Conditions for an energy difference from 2-RDM bounds: 8 electrons in 7 orbitals of acrylonitrile with its C1–C2 bond stretched to 1.70 Å

Acrylonitrile (C₃H₃N, SMILES C=CC#N, with its heavy atoms numbered from the left), with its C1–C2 bond stretched from 1.33 to 1.70 Å. Bond lengths in Å: C3–N 1.15. We keep 8 electrons in 7 atom-centred combinations of RHF/cc-pVDZ orbitals, and freeze the other 20. They are 1 = sp(N), 2 = sp(C1→C2), 3 = sp(C2→C1), 4 = p(C3), 5 = p(N), 6 = p(C1), 7 = p(C2).

H = Σ h_pq E_pq + ½ Σ (pq|rs)(E_pq E_rs − δ_qr E_ps), where E_pq = a_p†a_q + b_p†b_q, and a and b annihilate up and down electrons. Our bounds are for this finite model, defined by these rounded integrals, with h_pq = h_qp, (pq|rs) = (qp|rs) = (rs|pq) and all others zero. Repulsion integrals under 2 were replaced by their mean field. All energies are in millihartree.
h11 = −2940, h22 = −2421, h33 = −2679, h44 = −2425, h55 = −2775, h66 = −2091, h77 = −2416, h12 = 1, h13 = −6, h23 = −341, h45 = −157, h46 = 8, h47 = −98, h56 = −17, h57 = 4, h67 = −48
(11|11) = 764, (11|22) = 139, (11|33) = 173, (11|44) = 326, (11|55) = 658, (11|66) = 128, (11|77) = 177, (22|22) = 756, (22|33) = 454, (22|44) = 212, (22|55) = 151, (22|66) = 573, (22|77) = 344, (33|33) = 775, (33|44) = 303, (33|55) = 192, (33|66) = 342, (33|77) = 588, (44|44) = 649, (44|55) = 388, (44|66) = 186, (44|77) = 317, (55|55) = 746, (55|66) = 139, (55|77) = 197, (66|66) = 578, (66|77) = 284, (77|77) = 595
(14|14) = 5, (15|15) = 91, (23|23) = 12, (26|26) = 60, (27|27) = 2, (36|36) = 2, (37|37) = 65, (45|45) = 8, (47|47) = 4, (67|67) = 5
(11|45) = −21, (11|46) = −3, (11|47) = −8, (11|56) = 5, (11|57) = 7, (22|12) = −2, (22|23) = 6, (22|45) = −3, (22|46) = 2, (22|47) = −3, (22|56) = 5, (22|67) = −12, (33|23) = 5, (33|45) = −8, (33|46) = 2, (33|47) = −10, (33|57) = 8, (33|67) = −12, (44|23) = −2, (44|45) = −7, (44|47) = −10, (44|67) = −4, (55|45) = −10, (55|46) = −3, (55|47) = −10, (55|56) = 5, (55|57) = 7, (66|23) = −6, (66|45) = −2, (66|46) = 2, (66|56) = 5, (66|67) = −16, (77|23) = −6, (77|45) = −8, (77|46) = 2, (77|47) = −5, (77|56) = −2, (77|57) = 8, (77|67) = −16
(14|15) = −12, (15|17) = 2, (23|67) = 5, (26|27) = 4, (26|36) = 2, (26|37) = 16, (27|36) = 2, (27|37) = 3, (34|37) = −5, (36|37) = 4

Let Δ be the energy of the lowest doublet with 9 electrons less that of the lowest singlet with 8, which is the energy of attaching an electron within these orbitals. The difference of two lower bounds only estimates Δ. A rigorous window takes each lower bound against the other state's upper bound, so its width is the sum of the two gaps. Which conditions narrow it? The variational 2-RDM (two-electron reduced density matrix) lower bound, or bootstrap, is a semidefinite program. Its unknowns are the one- and two-body moments (expectation values), and it minimizes ⟨H⟩ under conditions that the true state meets. The moments that it finds, the minimizer, need not be those of any state. They can be taken real, and averaged over spin rotations and the changes of orbitals' signs that leave H unchanged. For an open shell, averaging over rotations makes the program smaller but the bound weaker. We start with the sum rules ⟨N⟩ = 8, ⟨E_pq N⟩ = 8⟨E_pq⟩ and ⟨S²⟩ = 0 for the singlet, or ⟨N⟩ = 9, ⟨E_pq N⟩ = 9⟨E_pq⟩ and ⟨S²⟩ = ¾ for the doublet, and with ⟨O†O⟩ ≥ 0 for every O that removes two electrons (the P condition), adds two (Q) or moves one (G). At each step we try further conditions, going on to larger ones, up to a limit, if none gains much. We shortlist them by their results, and from that list keep for both states the cheapest that narrows the window at least three quarters as much as the best. Where a cost differs between the states we give the larger.

For orbital 1, say, α1 = a1†a1, β1 = b1†b1, α1′ = 1 − α1, n1 = E11, q1 = n1 − 1, S1 is its spin, and s1 projects on single occupation. Numbers are computed in floating point unless they are called proved. Proved bounds are rounded outwards. Unproved energies and gains can be off by 1 in their last digit, as we round them so that they add up. Working uses the printed numbers, an expectation value given without working uses the unrounded moments, and a 0 may be a small number rounded.

The upper bounds come from trial states. Their main configurations are given as the number of electrons in each orbital, with their weights rounded down.
With 8 electrons, the lowest singlet eigenvector is at −13220.555, with 2111111 28.2%, 2021111 9.9%, 2110211 8.0%, 2201111 8.0%, 2112011 5.8%, 2111102 4.7%.
With 9 electrons, the lowest doublet eigenvector is at −13106.768, with 2111112 17.1%, 2110212 9.4%, 2111121 8.8%, 2111211 7.3%, 2201112 7.3%, 2112111 6.0%.
They put Δ at 113.787.

Step 1. P, Q and G leave gaps of 6.723 and 10.298. So the difference of the two lower bounds has an error of −3.575, and the window on Δ has width 17.021.

We look at the singlet. We show a few of the moments, rounded, in units of 10⁻⁵. We mostly pick ones that differ a lot from the trial state's, or that a test below depends on.
moment | meaning | trial state | minimizer
S2·S3 | spin correlation of sp(C1→C2) and sp(C2→C1) | −44004 | −44732
S3·S6 | spin correlation of sp(C2→C1) and p(C1) | −4630 | −5451
S4·S7 | spin correlation of p(C3) and p(C2) | −7621 | −10616
S5·S6 | spin correlation of p(N) and p(C1) | −10204 | −12973
S5·S7 | spin correlation of p(N) and p(C2) | 4714 | 6566
E74 | an electron from p(C3) to p(C2) | 32309 | 34085
E73² | a pair from sp(C2→C1) to p(C2) | −1408 | −2550
Against the trial state, the minimizer changes the terms of H that move no electrons by −11.21. Among the others, it saves most on moving an electron from p(C3) to p(C2) (−5.13).

To find the numbered tests, we scan thousands of simple inequalities at the minimizer, and pick a few that it breaks, favouring short ones with a large estimated gain.

(1) X = α2 + α3 + α6 − 1 takes integer values, so X(X − 1) ≥ 0.
⟨½X(X − 1)⟩ = ⟨1 − α2 − α3 − α6 + α2α3 + α2α6 + α3α6⟩ = 100000 − 48523 − 51453 − 47221 + 108 + 22748 + 24236 = −105, which is impossible. The trial state gives 3.8.

We look at the doublet. The unit is now 10⁻⁴.
moment | meaning | trial state | minimizer
q2q6 | excess electrons in sp(C1→C2) times excess electrons in p(C1) | −608 | −752
S2·S3 | spin correlation of sp(C1→C2) and sp(C2→C1) | −4413 | −4446
S2·S6 | spin correlation of sp(C1→C2) and p(C1) | 231 | 463
S3·S6 | spin correlation of sp(C2→C1) and p(C1) | −249 | −466
E74 | an electron from p(C3) to p(C2) | 5113 | 5172
Against the trial state, the minimizer changes the terms of H that move no electrons by −18.42. Among the others, it saves most on moving an electron from p(C3) to p(C2) (−1.76), then a pair from sp(C2→C1) to p(C2) (−1.44), then an electron from p(C1) to p(C2) (−0.81).

Erdahl's T1 condition is ⟨O†O + OO†⟩ ≥ 0 for any sum O of products of three annihilators. The three-body terms cancel.
(2) This tests the spins and occupations of sp(C1→C2), sp(C2→C1) and p(C1) with the T1 operators u = a2a3b6, v = a2a3b4 and w = b2a3a6, writing (u,v) for ⟨u†v + vu†⟩.
(u,u) = ⟨α2α3β6 + α2′α3′β6′⟩ = ⟨1 − α2 − α3 − β6 + α2α3 + α2β6 + α3β6⟩ = 10000 − 4947 − 5064 − 6427 + 14 + 2844 + 3581 = 1
(v,v) = ⟨α2α3β4 + α2′α3′β4′⟩ = ⟨1 − α2 − α3 − β4 + α2α3 + α2β4 + α3β4⟩ = 10000 − 4947 − 5064 − 4950 + 14 + 2406 + 2553 = 12
(w,w) = ⟨β2α3α6 + β2′α3′α6′⟩ = ⟨1 − β2 − α3 − α6 + β2α3 + β2α6 + α3α6⟩ = 10000 − 4947 − 5064 − 6427 + 2978 + 2844 + 3271 = 2655
(u,v) = ⟨−b6†b4 + b6†b4α2 + b6†b4α3⟩ = −(−137) + (−89) + (−37) = 11
(u,w) = ⟨−a2†b6†b2a6⟩ = 309
(v,w) = ⟨−a6†b2†b4a2⟩ = −26
For O = 9u − 3v − w, (O,O) = 81(1) + 9(12) + 2655 − 54(11) − 18(309) + 6(−26) = −3468, which is impossible. The trial state gives 1333. Mixing in 3468/4801 ≈ 72% of the trial state would repair it, so alone it can close at most that much of the gap.

T2 is like T1, but for products of a creator followed by two annihilators.
(3) This tests the spins and occupations of sp(C1→C2), sp(C2→C1) and p(C1) with the T2 operators u = b2†a2a3, v = b6†a3a6 and w = b7†a3a7.
(u,u) = ⟨α2β2′α3 + α2′β2α3′⟩ = ⟨β2 − α2β2 + α2α3 − β2α3⟩ = 4947 − 1974 + 14 − 2978 = 9
(v,v) = ⟨α3α6β6′ + α3′α6′β6⟩ = ⟨β6 + α3α6 − α3β6 − α6β6⟩ = 6427 + 3271 − 3581 − 2905 = 3212
(w,w) = ⟨α3α7β7′ + α3′α7′β7⟩ = ⟨β7 + α3α7 − α3β7 − α7β7⟩ = 7102 + 3486 − 3320 − 4685 = 2583
(u,v) = ⟨a2†b6†b2a6⟩ = −309
(u,w) = ⟨a2†b7†b2a7⟩ = 169
(v,w) = ⟨−a6†b7†b6a7⟩ = −388
For O = 16u + v − w, (O,O) = 256(9) + 3212 + 2583 + 32(−309) − 32(169) − 2(−388) = −6421, which is impossible. The trial state gives 3014.

Braces limit O to some orbitals. Three sets in braces give the orbitals for each of O's three factors. Doublet or quartet limits O to that spin. We can ask that a few orbitals have a positive reduced density matrix, with only the electron numbers and spins that the other orbitals can complete. Its higher moments are new unknowns, shared with any other condition on those orbitals.
A condition's cost is its number of Lagrange multipliers: one for an equation or inequality, and r(r + 1)/2 for each spin block with r rows, which makes 3724 for P, Q and G. Its gain is the rise in the bound when we add it and solve again.
To search for good orbitals for a type of condition, we estimate the gains of many choices for one state, solve with up to three of the most promising, and list the best for that state. Other candidates may just take the orbitals of a numbered test. In all we solve with 15 conditions, and list 11.
condition | cost | singlet's gain | doublet's gain | error | width
(1) alone | 1 | 0.238 | 0.000 | −3.813 | 16.783
(2) alone | 1 | 0.011 | 0.646 | −2.940 | 16.364
(3) with any coefficients | 6 | 0.131 | 0.524 | −3.182 | 16.366
T1 on {2}{3}{4,6} | 13 | 0.395 | 0.757 | −3.213 | 15.869
doublet T1 on {2,3}{2,3}{4,6,7} | 78 | 0.694 | 1.300 | −2.969 | 15.027
T2 on {4,6,7}†{2,3}{2,3} | 84 | 0.521 | 1.193 | −2.903 | 15.307
density matrix of {2,3,6} | 105 | 1.253 | 1.451 | −3.377 | 14.317
density matrix of {4,5,7} | 105 | 1.339 | 1.666 | −3.248 | 14.016
T2 on {2,6,7}†{3}{2,6,7} | 216 | 0.490 | 0.863 | −3.202 | 15.668
T1 on {2,3,6,7} | 220 | 1.301 | 1.799 | −3.077 | 13.921
quartet T2 on {4,5,6,7} | 300 | 2.069 | 1.184 | −4.460 | 13.768
We keep the density matrix of {4,5,7}, and the gaps become 5.384 and 8.632.

Step 2. The doublet has the larger gap.
moment | meaning | trial state | minimizer
q2q6 | excess electrons in sp(C1→C2) times excess electrons in p(C1) | −608 | −721
S2·S3 | spin correlation of sp(C1→C2) and sp(C2→C1) | −4413 | −4445
S2·S6 | spin correlation of sp(C1→C2) and p(C1) | 231 | 476
S3·S6 | spin correlation of sp(C2→C1) and p(C1) | −249 | −482
E74 | an electron from p(C3) to p(C2) | 5113 | 5174

The negative eigenvalues of the whole T1 matrix, over spin orbitals, add up to −1463 in those units, with most weight on products of the orbitals 236 (11%), 237 (8%), 457 (7%) and 267 (5%). Those of T2 add up to −7842, led by 2†23 (3%), 3†23 (3%), 2†26 (2%) and 6†23 (2%).

(4) This tests the spins and occupations of sp(C1→C2), sp(C2→C1) and p(C1) with the T1 operators u = a2a3b6 and v = a2b3a6.
(u,u) = ⟨α2α3β6 + α2′α3′β6′⟩ = ⟨1 − α2 − α3 − β6 + α2α3 + α2β6 + α3β6⟩ = 10000 − 4960 − 5050 − 6402 + 15 + 2842 + 3558 = 3
(v,v) = ⟨α2β3α6 + α2′β3′α6′⟩ = ⟨1 − α2 − β3 − α6 + α2β3 + α2α6 + β3α6⟩ = 10000 − 4960 − 5050 − 6402 + 2979 + 3160 + 3558 = 3285
(u,v) = ⟨−a3†b6†b3a6⟩ = −321
For O = 10u + v, (O,O) = 100(3) + 3285 + 20(−321) = −2835, which is impossible. The trial state gives 1304.

(5) This tests the spins and occupations of sp(C1→C2), sp(C2→C1) and p(C1) with the T2 operators u = b2†a2a3 and v = b6†a3a6.
(u,u) = ⟨α2β2′α3 + α2′β2α3′⟩ = ⟨β2 − α2β2 + α2α3 − β2α3⟩ = 4960 − 1986 + 15 − 2979 = 10
(v,v) = ⟨α3α6β6′ + α3′α6′β6⟩ = ⟨β6 + α3α6 − α3β6 − α6β6⟩ = 6402 + 3237 − 3558 − 2855 = 3226
(u,v) = ⟨a2†b6†b2a6⟩ = −317
For O = 12u + v, (O,O) = 144(10) + 3226 + 24(−317) = −2942, which is impossible. The trial state gives 2024.

We solve with 20 conditions, and list 10.
condition | cost | singlet's gain | doublet's gain | error | width
T1 on {2,3,6} | 37 | 0.510 | 0.859 | −2.899 | 12.647
T2 on {2,6}†{3}{2,6} | 46 | 0.251 | 0.546 | −2.953 | 13.219
T1 on {3}{2,3}{4,5,6,7} | 88 | 0.930 | 1.455 | −2.723 | 11.631
density matrix of {2,3,6} | 105 | 1.215 | 1.484 | −2.979 | 11.317
doublet T1 on {2,3}{2,7}{3,6,7} | 120 | 0.830 | 0.999 | −3.079 | 12.187
quartet T2 on {2,4,5,6,7}†{2,6}{3,6} | 120 | 1.077 | 0.748 | −3.577 | 12.191
doublet T1 on {2,3}{3,6}{4,5,6,7} | 351 | 0.966 | 1.470 | −2.744 | 11.580
density matrices of {2,3,4}, {2,3,5}, {2,3,6} and {2,3,7} | 420 | 1.652 | 1.910 | −2.990 | 10.454
T2 on {2,5,6,7}†{2,3}{3,6} | 484 | 1.095 | 1.139 | −3.204 | 11.782
T1 on {2,3,4,6,7} | 875 | 2.720 | 2.852 | −3.116 | 8.444
We keep T1 on {2,3,4,6,7}, and the gaps become 2.664 and 5.780.

Step 3. The doublet has the larger gap.
moment | meaning | trial state | minimizer
s3 | sp(C2→C1) singly occupied | 5916 | 5959
S2·S7 | spin correlation of sp(C1→C2) and p(C2) | −118 | −217
S3·S6 | spin correlation of sp(C2→C1) and p(C1) | −249 | −358
S4·S7 | spin correlation of p(C3) and p(C2) | −1147 | −1274
E74 | an electron from p(C3) to p(C2) | 5113 | 5167

(6) This tests the amplitude for moving an electron from p(C3) to p(C1) with the T1 operators u = a4a5a7 and v = a5a6a7.
(u,u) = ⟨α4α5α7 + α4′α5′α7′⟩ = ⟨1 − α4 − α5 − α7 + α4α5 + α4α7 + α5α7⟩ = 49
(v,v) = ⟨α5α6α7 + α5′α6′α7′⟩ = ⟨1 − α5 − α6 − α7 + α5α6 + α5α7 + α6α7⟩ = 2563
(u,v) = ⟨a6†a4 − a6†a4α5 − a6†a4α7⟩ = 404
For O = 6u − v, (O,O) = 36(49) + 2563 − 12(404) = −521, which is impossible. The trial state gives 563. So alone it can close at most 521/1084 ≈ 48% of the gap.

(7) X = q2 + q3, the electrons in sp(C1→C2) and sp(C2→C1) less 2, takes integer values, so X² ≥ X.
⟨X⟩ = ⟨q2 + q3⟩ = −43 + 97 = 54
⟨X²⟩ = ⟨2 − s2 − s3 + 2 q2q3⟩ = 20000 − 5951 − 5959 + 2(−4026) = 38
⟨½X(X − 1)⟩ = ½(38) − ½(54) = −8, which is impossible. The trial state gives 5.3. So alone it can close at most 8/13.3 ≈ 60% of the gap.

We solve with 18 conditions, and list 11. From a long list like this one we also drop some at random, but never the best of all for that state.
condition | cost | singlet's gain | doublet's gain | error | width
(6) alone | 1 | 0.000 | 0.274 | −2.842 | 8.170
(7) alone | 1 | 0.000 | 0.037 | −3.079 | 8.407
(7) for every choice of orbitals | 21 | 0.000 | 0.037 | −3.079 | 8.407
quartet T2 on {4,5,6}†{4,6,7}{5,6,7} | 171 | 0.321 | 0.456 | −2.981 | 7.667
doublet T1 on {4,7}{4,5,6}{5,6,7} | 171 | 0.157 | 0.783 | −2.490 | 7.504
T1 on {4,5,6,7} | 220 | 0.241 | 0.855 | −2.502 | 7.348
T2 on {4,5,6}†{5,7}{4,5,6,7} | 786 | 0.289 | 0.229 | −3.176 | 7.926
T1 on {1,4,5,6,7} | 875 | 0.435 | 1.293 | −2.258 | 6.716
density matrices of {2,3,6,7} and {4,5,6,7} | 1804 | 1.275 | 3.697 | −0.694 | 3.472
T2 on {4,5,6,7}†{5,6,7}{4,5,6,7} | 2130 | 0.459 | 1.296 | −2.279 | 6.689
doublet T1 on {2,4,5,7}{3,4,6,7}{2,3,5,6,7} | 2211 | 0.523 | 1.498 | −2.141 | 6.423
We keep the density matrices of {2,3,6,7} and {4,5,6,7}, and the gaps become 1.389 and 2.083.

Step 4. The doublet has the larger gap.
moment | meaning | trial state | minimizer
S2·S5 | spin correlation of sp(C1→C2) and p(N) | 51 | 103
S2·S7 | spin correlation of sp(C1→C2) and p(C2) | −118 | −181
S3·S7 | spin correlation of sp(C2→C1) and p(C2) | 112 | 166
E74 | an electron from p(C3) to p(C2) | 5113 | 5130
E73² | a pair from sp(C2→C1) to p(C2) | −126 | −182

We solve with 21 conditions, and list 9.
condition | cost | singlet's gain | doublet's gain | error | width
density matrix of {1,3,5} | 105 | 0.013 | 0.011 | −0.696 | 3.448
density matrices of {1,2,3}, {1,2,6}, {1,3,5} and {1,3,6} | 420 | 0.054 | 0.013 | −0.735 | 3.405
T1 on {2,3}{2,3,7}{3,4,5,6,7} | 583 | 0.003 | 0.012 | −0.685 | 3.457
density matrix of {3,4,6,7} | 902 | 0.793 | 1.024 | −0.463 | 1.655
T1 on {2,4,6}{1,2,3,7}{2,3,4,6} | 1312 | 0.025 | 0.003 | −0.716 | 3.444
doublet T1 on {2,3}{2,3,4,6,7}{1,3,4,5,6,7} | 2080 | 0.097 | 0.072 | −0.719 | 3.303
T2 on {4,5,6,7}†{2,3}{3,4,6,7} | 2236 | 0.000 | 0.066 | −0.628 | 3.406
T1 on {1,3,4,5,6,7} | 2695 | 0.154 | 0.216 | −0.632 | 3.102
T2 on {2,4,5,6,7}†{2,3}{1,3,4,6,7} | 5595 | 0.029 | 0.138 | −0.585 | 3.305
We keep the density matrix of {3,4,6,7}, and the gaps become 0.596 and 1.059.

T2′ extends T2 by letting each of its two squares add its own single annihilators, on any of the same orbitals, to O.
For comparison, P, Q and G would leave 1.970 and 3.854 with all of T1 at a cost of 6958, or 0.298 and 0.552 with all of T2′ at a cost of 74781.

For the member of the multiplet with Sz = S, which S₊ annihilates, instead of the average over rotations, P, Q and G alone would cost 10675 and leave an energy gap of 3.867 for the doublet.

For the conditions that we kept, the Lagrange multipliers write H as a constant plus terms with nonnegative expectation values (a sum-of-squares certificate, too long to print). Rounding them and the trial states, checking in exact arithmetic and rounding the result outwards proves −13221.152 ≤ E(singlet) ≤ −13220.554 and −13107.828 ≤ E(doublet) ≤ −13106.768.
So 112.726 ≤ Δ ≤ 114.384.